Ground-state bootstrap of coupled anharmonic modes

On the whole of ℝ², with ħ = 1, H = ½(p_x² + p_y²) + V and
  V = 2x² + 0.1x⁴ − 0.5y² + 0.25y⁴ + 0.5x²y² − 2y.
Bound the ground energy E₀ on both sides.

Bounds, including derived ones, are rounded outwards (lower ones down, upper ones up). Widths and growth factors come from the printed numbers, and keep two significant digits.

The ground state is invariant under x → −x. The partial derivatives of V are
  V_x = 0.4x³ + xy² + 4x
  V_y = x²y + y³ − y − 2
Stationarity, ⟨[H, O]⟩ = 0, gives
  O = xp_x: ⟨p_x²⟩ = 0.4⟨x⁴⟩ + ⟨x²y²⟩ + 4⟨x²⟩
  O = yp_y: ⟨p_y²⟩ = ⟨x²y²⟩ + ⟨y⁴⟩ − ⟨y²⟩ − 2⟨y⟩
  O = p_y: ⟨x²y⟩ + ⟨y³⟩ − ⟨y⟩ − 2 = 0
So E₀ = ⟨ε⟩, with ε = 0.3x⁴ + 1.5x²y² + 0.75y⁴ + 4x² − y² − 3y.

Every state has ⟨O†O⟩ ≥ 0, and the ground state also has ⟨O†[H, O]⟩ ≥ 0, as O cannot lower its energy. For O = ∂_x + W, with a polynomial W, these are ⟨P⟩ ≥ 0 and ⟨N⟩ ≥ 0, where
  P = xV_x + W² − W_x, N = ½V_xx − 2WV_x + 0.5|∇W|², and likewise in the other variables.

From below:
  O = ∂_x + 2.2x + 0.2xy: P₁ = 0.4x⁴ + 1.04x²y² + 0.88x²y + 8.84x² − 0.2y − 2.2
  O = ∂_y − 1.9 + 0.5y + 0.4x² + 0.6y²: P₂ = 0.16x⁴ + 1.48x²y² + 1.36y⁴ + 0.4x²y + 0.6y³ − 1.52x² − 3.03y² − 5.1y + 3.11
  ε − 0.492P₁ − 0.501P₂ − 0.023V_y = 0.02304x⁴ + 0.24684x²y² + 0.06864y⁴ − 0.65636x²y − 0.3236y³ + 0.41224x² + 0.51803y² − 0.3235y − 0.42971
This equals −0.501 + Σ vᵀGv, where the positive pivots of G's Gaussian elimination show that it is a sum of squares:
  v = (y², x², y, 1), G = [0.06864, 0.03342, −0.1618, 0.068; 0.03342, 0.02304, −0.07818, 0.03112; −0.1618, −0.07818, 0.38203, −0.16175; 0.068, 0.03112, −0.16175, 0.07129], pivots ≈ 0.069, 0.0068, 5.8×10⁻⁴, 4.9×10⁻⁴
  v = (xy, x), G = [0.18, −0.25; −0.25, 0.35], pivots ≈ 0.18, 0.0028
Hence E₀ ≥ −0.501.

From above:
  O = ∂_x + 2.5x: N₃ = −2x⁴ − 5x²y² − 19.4x² + 0.5y² + 5.125
  O = ∂_y + 2.2y: N₄ = −4.4x²y² − 4.4y⁴ + 0.5x² + 5.9y² + 8.8y + 1.92
  −ε − 0.2N₃ − 0.32N₄ − 1.2V_y = 0.1x⁴ + 0.908x²y² + 0.658y⁴ − 1.2x²y − 1.2y³ − 0.28x² − 0.988y² + 1.384y + 0.7606
This equals −0.24 + Σ vᵀGv:
  v = (y², x², y, 1), G = [0.658, 0.251, −0.6, −0.781; 0.251, 0.1, −0.23, −0.309; −0.6, −0.23, 0.574, 0.692; −0.781, −0.309, 0.692, 1.0006], pivots ≈ 0.66, 0.0043, 0.027, 0.025
  v = (xy, x), G = [0.406, −0.37; −0.37, 0.338], pivots ≈ 0.41, 8.1×10⁻⁴
Hence E₀ ≤ 0.24.

Give weight 1 to x and y and weight 2 to each momentum. Both conditions, for all O up to a total weight, and stationarity, for products of two such O, form a semidefinite program in the moments. Its least and greatest ⟨H⟩ bound E₀, and its duals are checked exactly. The width between the bounds is relative to the zero-point energy, E₀ − min V ≈ 2.39.

constraints | free moments | lower | upper | width | seconds
⟨V⟩ with position moments only | 8 | −2.8608 | none | — | 0.02
weight 2, without ⟨O†[H, O]⟩ ≥ 0 | 7 | −0.496 | none | — | 0.03
weight 2 (8 operators) | 10 | −0.496 | −0.08 | 0.17 | 0.04
weight 3 (16 operators) | 20 | −0.47465 | −0.4721 | 0.0011 | 0.06
weight 4 (30 operators) | 30 | −0.4738220 | −0.473777 | 1.9×10⁻⁵ | 0.2
weight 5 (50 operators) | 48 | −0.47381220 | −0.47381217 | 1.3×10⁻⁸ | 0.7

Trial states give E₀ ≤ −0.4696 (Hartree product) and E₀ ≤ −0.47381218 (44 oscillator states a variable). The bootstrap's upper bound passes the first at weight 3.

With constraints left out at weight 3, each bound's distance from the opposite end of the best interval, [−0.47381220, −0.47381218], grows by the factor in brackets:

restriction | lower | upper
⟨O†O⟩ only without momenta | −1.38 (×1100) | −0.423 (×30)
⟨O†[H, O]⟩ ≥ 0 only to weight 2, stationarity kept | −0.496 (×26) | −0.08 (×230)
⟨O†O⟩ only to weight 2 | −0.496 (×26) | −0.27 (×120)
no O of weight 3 acts on x | −0.489 (×18) | −0.424 (×29)
no O of weight 3 acts on y | −0.492 (×22) | −0.10 (×220)

The same constraints bound other means. The further columns are uncertified.

mean of | certified at weight 3 | a loose optimum at weight 2, without ⟨O†[H, O]⟩ ≥ 0 | Hartree product state
y | [1.2835, 1.2855] | 1.28 | 1.29
x² | [0.20360, 0.20385] | 0.21 | 0.20
y² | [1.8945, 1.8966] | 1.87 | 1.89
x²y² | [0.3676, 0.3695] | 0.34 | 0.38
x⁴ | [0.1236, 0.1265] | 0.12 | 0.12
p_x² | [1.23296, 1.23365] | 1.21 | 1.24

O = x − 0.1xy − 0.01xy² has zero mean, ⟨O[H, O]⟩ ≤ 0.3671 and ⟨O²⟩ ≥ 0.1501, so E₁ − E₀ ≤ 2.446 (diagonalization gives 1.956). The variance of y is at least 0.241, so the dipole sum rule makes its polarizability at least 4 × 0.241² ≥ 0.232. The harmonic approximation min V + ½Σω, with min V ≈ −2.8607 and ω ≈ 2.438, 2.513, gives −0.3852, which is provably too high.